Temple's bound or Lehmann's? 6 electrons in 6 orbitals of the molecule CC1CC1=N with its C4–N bond stretched to 2.25 Å

The molecule C₄H₇N (SMILES CC1CC1=N, with its heavy atoms numbered from the left), with its C4–N bond stretched from 1.24 to 2.25 Å. Bond lengths in Å: N–H12 1.02. We keep 6 electrons in 6 localized RHF/6-31G* orbitals, and freeze the other 32. Filled in the mean field: 1 = sp(C4), 2 = σ(N–H12), 3 = p(N). Empty: 4 = p(C4), 5 = σ*(N–H12), 6 = p′(N).
H = Σ h_pq E_pq + ½ Σ (pq|rs) (E_pq E_rs − δ_qr E_ps), where E_pq = a†_p↑ a_q↑ + a†_p↓ a_q↓. It is defined by these rounded integrals, in millihartree, with h_pq = h_qp and (pq|rs) = (qp|rs) = (rs|pq). Any others are small, and are set to zero.
h11 = −2247, h22 = −3133, h33 = −2646, h44 = −1690, h55 = −2075, h66 = −2668, h12 = −17, h15 = −3, h16 = −229, h25 = −369, h26 = −32, h34 = 103, h46 = −1, h56 = −32
(11|11) = 613, (11|22) = 265, (11|33) = 298, (11|44) = 532, (11|55) = 254, (11|66) = 362, (22|22) = 769, (22|33) = 551, (22|44) = 206, (22|55) = 678, (22|66) = 552, (33|33) = 644, (33|44) = 233, (33|55) = 514, (33|66) = 591, (44|44) = 605, (44|55) = 200, (44|66) = 280, (55|55) = 656, (55|66) = 520, (66|66) = 678
(13|13) = 5, (14|14) = 81, (16|16) = 64, (23|23) = 46, (25|25) = 172, (26|26) = 42, (34|34) = 11, (35|35) = 25, (36|36) = 32, (46|46) = 9, (56|56) = 28
(11|15) = 7, (11|16) = −93, (11|25) = 37, (11|26) = 18, (11|34) = 24, (22|16) = 84, (22|25) = 49, (22|34) = −46, (33|16) = 87, (33|25) = 137, (33|34) = −55, (33|56) = −5, (44|15) = 7, (44|16) = −97, (44|25) = 23, (44|26) = 12, (44|34) = 35, (55|16) = 77, (55|25) = 18, (55|26) = −4, (55|34) = −42, (66|16) = 88, (66|25) = 149, (66|26) = 5, (66|34) = −43, (66|56) = −4
(12|26) = 11, (12|56) = 7, (13|14) = 12, (13|36) = 9, (13|46) = −4, (14|46) = −25, (15|26) = 7, (15|56) = 6, (16|25) = 29, (16|34) = −21, (23|24) = −6, (23|35) = 28, (23|45) = −4, (24|35) = −4, (25|26) = 4, (25|34) = −17, (26|56) = 29, (35|45) = −4, (36|46) = −4

The aim is a narrow proved window on the lowest singlet level. The exact low levels and their states were computed first, by diagonalization. No proof relies on them, but they were used to pose the problem, and help to choose where to start, which bounds to try or keep and when to stop. A ket such as |22u00d⟩ is the normalized, spin-adapted configuration with those occupations n1, n2, …, where u and d are single electrons that raise and lower the running spin by ½ (Condon–Shortley phases, creators in orbital order). Numbers are shown rounded, so 0.00 need not be exactly zero, and bounds are rounded outwards. Any number whose inputs aren't all shown comes from unrounded values, and a list of the lowest or largest may stop within a tie.

Setting up
E₁ ≤ E₂ ≤ … are the levels of H on the 175 singlet configurations of 6 electrons.
Measure energies from ⟨222000|H|222000⟩ = 2h11 + 2h22 + 2h33 + (11|11) + (22|22) + (33|33) + 4(11|22) + 4(11|33) + 4(22|33) − 2(13|13) − 2(23|23) = −2·2247 − 2·3133 − 2·2646 + 613 + 769 + 644 + 4·265 + 4·298 + 4·551 − 2·5 − 2·46 = −9672. The mean field of |222000⟩, F_pq = h_pq + Σ_r n_r [(pq|rr) − ½(pr|rq)], has F11 = −513, F22 = −778, F33 = −355, F44 = 160, F55 = 620, F66 = 204, F12 = −17 and F56 = −46, with the rest at most 4 in size.
The lowest diagonal energies:
  |222000⟩ at 0
  ⟨22u00d|H|22u00d⟩ = F66 − F33 − (33|66) + 2(36|36) = 204 + 355 − 591 + 2·32 = 32 (p(N) → p′(N))
  ⟨220002|H|220002⟩ = 2F66 − 2F33 + (33|33) + (66|66) − 4(33|66) + 2(36|36) = 2·204 + 2·355 + 644 + 678 − 4·591 + 2·32 = 140 (p(N)² → p′(N)²)
  |u2du0d⟩ at 200
  ⟨u22d00|H|u22d00⟩ = F44 − F11 − (11|44) + 2(14|14) = 160 + 513 − 532 + 2·81 = 303 (sp(C4) → p(C4))
  |22ud00⟩ at 304

A trial state for E₁
Let ψ be the normalized lowest state in a trial space of selected configurations, with the mean μ (an upper bound), the residual r = (H − μ)ψ and the variance σ² = |r|². Select |222000⟩. Then μ = 0.0 and σ² = 49300. Adding a configuration f, with residual r and Δ = H_ff − μ, should lower μ by the second-order gain √(Δ²/4 + r²) − Δ/2 ≈ r²/Δ. Each addition cancels its share of σ², but brings new residuals.
Candidates to add:
  |220002⟩: r = 32, Δ = 140, gain 7.0, share 2%
  |202020⟩ (σ² → σ*²): r = 172, Δ = 1853, gain 16, share 60%
  |u2ud0d⟩: r = −36, Δ = 360, gain 3.6, share 3%
  |022200⟩ (sp(C4)² → p(C4)²): r = 81, Δ = 598, gain 11, share 13%
  |022002⟩ (sp(C4)² → p′(N)²): r = 64, Δ = 1405, gain 2.9, share 8%
Add |220002⟩, |202020⟩ and |022200⟩, the best three of these for μ. Then μ = −32.06 and σ² = 12400. Choosing by share gives μ = −28.9, σ² = 9110. If the first level is E and the second is at least β > μ, then ⟨(H − E)(H − β)⟩ ≥ 0 gives Temple's bound E ≥ μ − σ²/(β − μ), whose last term is the loss.

How many states to follow
The eigenvalues θ₁ ≤ θ₂ ≤ … of H in a trial space of selected configurations (Ritz values) bound the levels from above. Their unit vectors φ_k, with the largest coefficient positive, have residuals r_k = (H − θ_k)φ_k outside that space. Select |222000⟩, |22u00d⟩, |220002⟩, |22ud00⟩, |202020⟩, |022200⟩, |20u02d⟩ and |200022⟩. Their matrix's lower triangle:
  |222000⟩: 0
  |22u00d⟩: 0, 32
  |220002⟩: 32, 0, 140
  |22ud00⟩: −2.8, −1, −5.7, 304
  |202020⟩: 172, 0, 0, 0, 1853
  |022200⟩: 81, 0, 0, −17, 0, 598
  |20u02d⟩: 0, 172, 0, 0, 0, 0, 1888
  |200022⟩: 0, 0, 172, 0, 32, 0, 0, 1999
The lowest Ritz values are −32.7, 16.2, 130.4, 303.2 and 609.4, and |r₁|² = 11300. As no β can pass θ₂, Temple's bound for φ₁ must lose at least 11300/49 = 230. Lehmann's bound is Temple's for m states at once. If level m + 1 is at least β > θ_m, then levels 1 to m are at least the eigenvalues, in order, of the matrix L_kl = θ_k δ_kl − r_k·r_l/√((β − θ_k)(β − θ_l)).
Up to E₅, the exact levels have gaps of over 25 above E₁, E₃ and E₄. A proof was sought for each. To show Lehmann's bound, the gap above E₃ was picked, by comparing the results for two or more states. So follow three states.

A lower bound on E₄
The bootstrap with a penalty was tried first, without success. Gershgorin's theorem, with positive weights w, comes from a square (w_g c_f ± w_f c_g)² in the amplitudes of each two coupled configurations. Outside a chosen model space, it puts H above the diagonal matrix G_f = H_ff − R_f/w_f, with R_f = Σ |H_fg| w_g over the others outside. If the model space has m configurations, then by min-max level m + 1 is at least the lowest row G_f.
Take |222000⟩, |22ud00⟩ and |22u00d⟩ as the model space. Equal weights give:
  |220002⟩: 140 − (172 to |200022⟩ + 81 to |020202⟩ + 56.6 to |2200ud⟩ + 217.6 to 13 others) = −387
  |u2du0d⟩: 200 − (172 to |u0du2d⟩ + 60 to |u2200d⟩ + 46 to |02ud02⟩ + 432 to 32 others) = −510
  |u2200d⟩: 483 − (256 to |022002⟩ + 172 to |u0202d⟩ + 102 to |uu20dd⟩ + 616 to 23 others) = −663
  |u2020d⟩: 861 − (472.3 to |220200⟩ + 216.4 to |020202⟩ + 172 to |u0022d⟩ + 658 to 24 others) = −658
The other 168 rows are at least −404. So E₄ ≥ −663. No weights can lift every row above a configuration's second-order energy, the lowest root of t = H_ff − Σ H_fg²/(H_gg − t), since each neighbour g needs w_g ≥ |H_fg| w_f/(H_gg − t). The lowest root, for |220002⟩, is t = 140 − 172²/(1999 − t) − 81²/(792 − t) − 57²/(573 − t) − … = 101. The true limit for weights is 49 (computed), the lowest level outside the model space if every coupling is made negative. To reach a target t, start at w = 1 and keep raising each weight to the first whole number above R_f/(H_ff − t).
Take the target t = 40, which bisection finds to be the highest multiple of 5 that weights of up to 200 reach. 23 rows fall short, the worst needing 527/100 = 5.3 for |220002⟩, 710/160 = 4.4 for |u2du0d⟩ and 1146/443 = 2.6 for |u2200d⟩. The weights settle at 108 for |220002⟩; 103 for |u2du0d⟩; 58 for |u2200d⟩; 54 for |u2ud0d⟩; 46 for |u2020d⟩; 39 for |020202⟩; 32 for |02ud02⟩; 2 to 26 for 96 more; 1 elsewhere. For example:
  |220002⟩: 140 − (81·39 to |020202⟩ + 172·11 to |200022⟩ + 5728 to 14 others)/108 = 40
  |u2du0d⟩: 200 − (60·58 to |u2200d⟩ + 172·12 to |u0du2d⟩ + 10897 to 33 others)/103 = 40
So E₄ ≥ 40.

Trial states for E₁
Select |222000⟩, |22u00d⟩, |220002⟩, |22ud00⟩, |202020⟩, |022200⟩, |20u02d⟩ and |200022⟩, and follow three states. Then θ = (−32.67, 16.2, 130.4) and |r|² = (11300, 11700, 16200). Here φ₁ = 0.97|222000⟩ − 0.20|220002⟩ − 0.12|022200⟩ − 0.09|202020⟩ + …; φ₂ = 1.00|22u00d⟩ − 0.09|20u02d⟩ + …; φ₃ = 0.98|220002⟩ + 0.19|222000⟩ − 0.09|200022⟩ − 0.03|022200⟩ + …. With β = 40, which isn't above θ₃, there's no bound yet.
Large residuals:
  |22u0d0⟩: H_ff = 511, r₁ = 0.00, r₂ = −0.996·41 + 0.092·4 = −40, r₃ = 0.01
  |220020⟩: H_ff = 1244, r₁ = 15, r₂ = −0.01, r₃ = 0.976·28 + 0.19·25 − 0.089·42 − 0.018·46 + … = 27
  |2200ud⟩: H_ff = 573, r₁ = 11, r₂ = −0.01, r₃ = −0.976·57 + 0.089·5.7 = −55
  |2u00d2⟩: H_ff = 1207, r₁ = −6.6, r₂ = 0.01, r₃ = 0.976·33 + 0.089·11 = 33
  |202002⟩: H_ff = 1287, r₁ = 30, r₂ = 0.01, r₃ = 0.976·46 + 0.19·42 − 0.089·25 − 0.018·28 = 50
  |u2020d⟩: H_ff = 861, r₁ = −8.5, r₂ = −0.14, r₃ = 0.976·35.4 − 0.032·42 − 0.033·13 = 33
  |022002⟩: H_ff = 1405, r₁ = 0.968·64 − 0.12·9 − 0.20·5 = 60, r₂ = 0.01, r₃ = 17
  |02u20d⟩: H_ff = 657, r₁ = 0.00, r₂ = 0.996·81 = 81, r₃ = −0.02
  |020202⟩: H_ff = 792, r₁ = −20, r₂ = 0.02, r₃ = 0.976·81 − 0.033·32 = 78
Add all but |22u0d0⟩ and |02u20d⟩, the best seven of these for θ₃. Then θ = (−37.0, 16.2, 106.6) and |r|² = (5960, 11700, 5420).
The largest |r| are 81 on |02u20d⟩, 42 on |220200⟩ and 40 on |22u0d0⟩. Totals above each cut:
  above 30: seven configurations, gain 4.4, 13, 2.0, share 54%, 70%, 53%
  above 20: 14 configurations, gain 6.9, 16, 3.3, share 76%, 89%, 68%
  above 10: 28 configurations, gain 7.7, 17, 4.6, share 97%, 96%, 92%
  above 5: 44 configurations, gain 7.8, 17, 4.9, share 99%, 99%, 98%
Here the gains are second-order estimates, and the shares are parts of |r|², for each state in turn. Add all above 10, and then any whose new residuals are above it, which takes the trial space from 15 to 68 configurations. Then θ = (−63.67, −3.52, −1.96) and |r|² = (237, 459, 364). With β = 40, L11 = −63.67 − 237/103.7 = −65.96, L22 = −3.52 − 459/43.5 = −14.07, L33 = −1.96 − 364/42.0 = −10.6, L12 = −71.8/√(103.7·43.5) = −1.1, L13 = 159/√(103.7·42.0) = 2.4 and L23 = −38.8/√(43.5·42.0) = −0.91. Its eigenvalues give E₁ ≥ −66.09, E₂ ≥ −14.3 and E₃ ≥ −10.3. From here, aim for a window of at most 2 on E₁.
The largest |r| are 8.6 on |u2d002⟩, 8.6 on |u00d22⟩ and 7.6 on |u2udd0⟩. Add all above 5, which takes the trial space from 68 to 80 configurations. Then θ = (−63.87, −3.83, −2.18) and |r|² = (84.6, 163, 153). With β = 40, L11 = −63.867 − 84.6/104 = −64.68, L22 = −3.83 − 162.6/43.8 = −7.54, L33 = −2.1797 − 153.4/42.18 = −5.82, L12 = −14.8/√(104·43.8) = −0.22, L13 = 32.5/√(104·42.18) = 0.49 and L23 = −2.59/√(43.8·42.18) = −0.060. Its eigenvalues give E₁ ≥ −64.69, E₂ ≥ −7.55 and E₃ ≥ −5.82.

Result
Here φ₁ = 0.77|222000⟩ − 0.38|u2du0d⟩ + 0.36|22ud00⟩ + 0.28|u2ud0d⟩ + …; φ₂ = 0.91|22u00d⟩ − 0.21|222000⟩ + 0.18|22ud00⟩ − 0.17|u2du0d⟩ + …; φ₃ = 0.53|222000⟩ − 0.48|22ud00⟩ + 0.46|u2du0d⟩ + 0.35|22u00d⟩ + ….
So E₁ lies in [−64.69, −63.86], a window of 0.83. Also E₂ lies in [−7.55, −3.83] and E₃ lies in [−5.82, −2.17]. Diagonalization gives E₁ = −63.92, E₂ = −3.97, E₃ = −2.29 and E₄ = 102 (computed). Even with the exact E₂ as β, Temple's bound for φ₁ would lose 84.6/60 = 1.4.

A second case: 6 electrons in 6 orbitals of the molecule CC1CC1=N with its C4–N bond stretched to 2.70 Å

The molecule C₄H₇N (SMILES CC1CC1=N, with its heavy atoms numbered from the left), with its C4–N bond stretched from 1.24 to 2.70 Å. Bond lengths in Å: N–H12 1.02. We keep 6 electrons in 6 localized RHF/6-31G* orbitals, and freeze the other 32. Filled in the mean field: 1 = sp(C4), 2 = σ(N–H12), 3 = p(N). Empty: 4 = p(C4), 5 = σ*(N–H12), 6 = p′(N).
Now H has these integrals:
h11 = −1994, h22 = −3080, h33 = −2589, h44 = −1554, h55 = −2014, h66 = −2646, h15 = 5, h16 = −128, h25 = −347, h26 = −23, h34 = 38, h56 = −14
(11|11) = 632, (11|22) = 210, (11|33) = 232, (11|44) = 547, (11|55) = 204, (11|66) = 262, (22|22) = 774, (22|33) = 562, (22|44) = 172, (22|55) = 679, (22|66) = 572, (33|33) = 663, (33|44) = 189, (33|55) = 520, (33|66) = 616, (44|44) = 612, (44|55) = 168, (44|66) = 210, (55|55) = 655, (55|66) = 533, (66|66) = 711
(14|14) = 86, (16|16) = 22, (23|23) = 47, (25|25) = 172, (26|26) = 45, (35|35) = 26, (36|36) = 34, (46|46) = 3, (56|56) = 28
(11|15) = 11, (11|16) = −66, (11|25) = 22, (11|26) = 12, (11|34) = 10, (22|12) = −2, (22|15) = −5, (22|16) = 49, (22|25) = 51, (22|34) = −18, (33|12) = −2, (33|15) = −4, (33|16) = 53, (33|25) = 141, (33|34) = −22, (33|56) = −2, (44|15) = 10, (44|16) = −62, (44|25) = 15, (44|26) = 9, (44|34) = 12, (44|56) = −2, (55|12) = −2, (55|15) = −5, (55|16) = 45, (55|25) = 16, (55|26) = −2, (55|34) = −16, (66|12) = −2, (66|15) = −3, (66|16) = 61, (66|25) = 154, (66|26) = 3, (66|34) = −19
(12|25) = −2, (12|26) = 6, (12|56) = 4, (13|14) = 4, (13|36) = 5, (14|23) = 2, (14|45) = 2, (14|46) = −14, (15|16) = −3, (15|26) = 3, (15|56) = 3, (16|25) = 16, (16|34) = −4, (23|24) = −2, (23|35) = 29, (23|45) = −2, (25|26) = 2, (25|34) = −6, (25|56) = −2, (26|56) = 31, (36|46) = −2

The aim is a narrow proved window on the lowest singlet level of one symmetry. Again the exact levels and states were used to pose the problem, and help to choose the symmetry, where to start, which bounds to try or keep and when to stop.

Setting up
Every term of H conserves the parity of n3 + n4. E₁ ≤ E₂ ≤ … are the levels of H on the 95 singlet configurations of 6 electrons with n3 + n4 even.
Measure energies from ⟨222000|H|222000⟩ = 2h11 + 2h22 + 2h33 + (11|11) + (22|22) + (33|33) + 4(11|22) + 4(11|33) + 4(22|33) − 2(23|23) = −2·1994 − 2·3080 − 2·2589 + 632 + 774 + 663 + 4·210 + 4·232 + 4·562 − 2·47 = −9335. The mean field of |222000⟩ has F11 = −478, F22 = −809, F33 = −385, F44 = 176, F55 = 594, F66 = 153 and F56 = −17, with the rest at most 6 in size.
The lowest diagonal energies:
  |222000⟩ at 0
  ⟨220002|H|220002⟩ = 2F66 − 2F33 + (33|33) + (66|66) − 4(33|66) + 2(36|36) = 2·153 + 2·385 + 663 + 711 − 4·616 + 2·34 = 54 (p(N)² → p′(N)²)
  |u2du0d⟩ at 94, |u2ud0d⟩ at 230, |22ud00⟩ at 372

A trial state for E₁
Select |222000⟩. Then μ = 0.0 and σ² = 42400.
Candidates to add:
  |220002⟩: r = 34, Δ = 54, gain 16, share 3%
  |202020⟩ (σ² → σ*²): r = 172, Δ = 1863, gain 16, share 70%
  |202002⟩: r = 45, Δ = 1211, gain 1.7, share 5%
  |022200⟩ (sp(C4)² → p(C4)²): r = 86, Δ = 536, gain 13, share 17%
Add |220002⟩, |202020⟩ and |022200⟩, the best three of these for μ. Then μ = −40.59 and σ² = 7990. Choosing by share gives μ = −30.1, σ² = 4190.

How many states to follow
Select |222000⟩, |220002⟩, |u2du0d⟩, |202020⟩, |022200⟩, |200022⟩, |020202⟩ and |202002⟩. Their matrix's lower triangle:
  |222000⟩: 0
  |220002⟩: 34, 54
  |u2du0d⟩: 4, 0, 94
  |202020⟩: 172, 0, 0, 1863
  |022200⟩: 86, 0, 0, 0, 536
  |200022⟩: 0, 172, 0, 34, 0, 1921
  |020202⟩: 0, 86, 4, 0, 34, 0, 592
  |202002⟩: 45, 47, 0, 28, 0, 26, 0, 1211
The lowest Ritz values are −45.5, 38.9, 94.1 and 532.9, and |r₁|² = 3090. As no β can pass θ₂, Temple's bound for φ₁ must lose at least 3090/84 = 36.
Up to E₅, the exact levels have gaps of over 25 above E₂, E₃ and E₄. A proof was sought only for the one above E₂. So follow two states.

A lower bound on E₃
The bootstrap with a penalty was tried first, without success.
Take |222000⟩ and |u2du0d⟩ as the model space. Equal weights give:
  |220002⟩: 54 − (172 to |200022⟩ + 86 to |020202⟩ + 47 to |202002⟩ + 138 to 14 others) = −389
  |u2ud0d⟩: 230 − (172 to |u0ud2d⟩ + 119 to |22ud00⟩ + 30.6 to |u2200d⟩ + 252.6 to 34 others) = −344
  |22ud00⟩: 372 − (172 to |20ud20⟩ + 119 to |u2ud0d⟩ + 118 to |2uudd0⟩ + 375 to 21 others) = −412
  |u2200d⟩: 413 − (178 to |022002⟩ + 172 to |u0202d⟩ + 125 to |uu20dd⟩ + 365 to 21 others) = −427
The other 89 rows are at least −296. So E₃ ≥ −427. The lowest root, for |220002⟩, is t = 54 − 172²/(1921 − t) − 86²/(592 − t) − 47²/(1211 − t) − … = 20. The true limit for weights is 16 (computed).
Take the target t = 10, which bisection finds to be the highest multiple of 5 that weights of up to 200 reach. Eight rows fall short, the worst needing 443/44 = 10 for |220002⟩, 574/220 = 2.6 for |u2ud0d⟩ and 784/362 = 2.2 for |22ud00⟩. The weights settle at 71 for |220002⟩; 14 for |020202⟩; 10 for |u2ud0d⟩; 8 for |22ud00⟩; 7 for |u2020d⟩ and |200022⟩; 6 for |u2200d⟩; 2 to 4 for 28 more; 1 elsewhere. For example:
  |220002⟩: 54 − (172·7 to |200022⟩ + 86·14 to |020202⟩ + 711 to 15 others)/71 = 10
  |020202⟩: 592 − (86·71 to |220002⟩ + 120·7 to |u2020d⟩ + 922 to 19 others)/14 = 30
So E₃ ≥ 10.

Trial states for E₁
Select |222000⟩, |220002⟩, |u2du0d⟩, |202020⟩, |022200⟩, |200022⟩, |020202⟩ and |202002⟩, and follow two states. Then θ = (−45.5, 38.9) and |r|² = (3090, 5060). Here φ₁ = 0.89|222000⟩ − 0.42|220002⟩ − 0.14|022200⟩ − 0.08|202020⟩ + …; φ₂ = 0.89|220002⟩ + 0.42|222000⟩ − 0.13|020202⟩ − 0.08|200022⟩ + …. With β = 10, which isn't above θ₂, there's no bound yet.
Large residuals:
  |220020⟩: H_ff = 1248, r₁ = 9.4, r₂ = 0.89·28 + 0.417·26 − 0.080·45 − 0.037·47 = 30
  |2200ud⟩: H_ff = 529, r₁ = 7.6, r₂ = −0.89·18 + 0.080·2.8 = −16
  |2u00d2⟩: H_ff = 1124, r₁ = −16, r₂ = 0.89·35.4 − 0.049·41 + 0.080·14 = 31
  |u2020d⟩: H_ff = 729, r₁ = −17, r₂ = 0.89·20 + 0.134·120 − 0.063·7.1 + 0.020·11 = 34
  |022002⟩: H_ff = 1601, r₁ = 0.89·22 − 0.14·3 − 0.027·4 = 19, r₂ = 8.9
  |002220⟩: H_ff = 2407, r₁ = −0.135·172 − 0.081·86 = −30, r₂ = −14
  |002202⟩: H_ff = 1729, r₁ = −4.4, r₂ = −0.13·47 − 0.049·86 − 0.063·45 = −13
  |000222⟩: H_ff = 2467, r₁ = 14, r₂ = −0.134·172 − 0.080·86 = −30
Add all but |022002⟩ and |002220⟩, the best six of these for θ₂. Then θ = (−46.39, 34.5) and |r|² = (2270, 1280). Choosing by |r₂| gives θ = (−46.8, 34.6), |r|² = (1360, 1260).
The largest |r| are 30 on |002220⟩, 19 on |022002⟩ and 18 on |uu20dd⟩. Totals above each cut:
  above 30: one configuration, gain 0.37, 0.078, share 40%, 14%
  above 10: seven configurations, gain 1.1, 0.60, share 85%, 68%
  above 5: 17 configurations, gain 1.5, 1.0, share 96%, 90%
  above 3: 22 configurations, gain 1.5, 1.1, share 99%, 96%
Add all above 5, and then any whose new residuals are above it, which takes the trial space from 14 to 50 configurations. Then θ = (−49.23, −27.13) and |r|² = (78.3, 99.6). With β = 10, L11 = −49.233 − 78.26/59.2 = −50.555, L22 = −27.133 − 99.6/37.1 = −29.82 and L12 = 34.2/√(59.2·37.1) = 0.73. Its eigenvalues give E₁ ≥ −50.59 and E₂ ≥ −29.80.

Result
Here φ₁ = 0.86|222000⟩ − 0.40|220002⟩ − 0.21|u2du0d⟩ + 0.14|u2ud0d⟩ + …; φ₂ = 0.75|u2du0d⟩ − 0.45|u2ud0d⟩ − 0.34|22ud00⟩ + 0.21|222000⟩ + ….
So E₁ lies in [−50.59, −49.23], a window of 1.36. Also E₂ lies in [−29.8, −27.13]. Diagonalization gives E₁ = −49.28, E₂ = −27.21 and E₃ = 34 (computed). Even with the exact E₂ as β, Temple's bound for φ₁ would lose 78.3/22 = 3.6.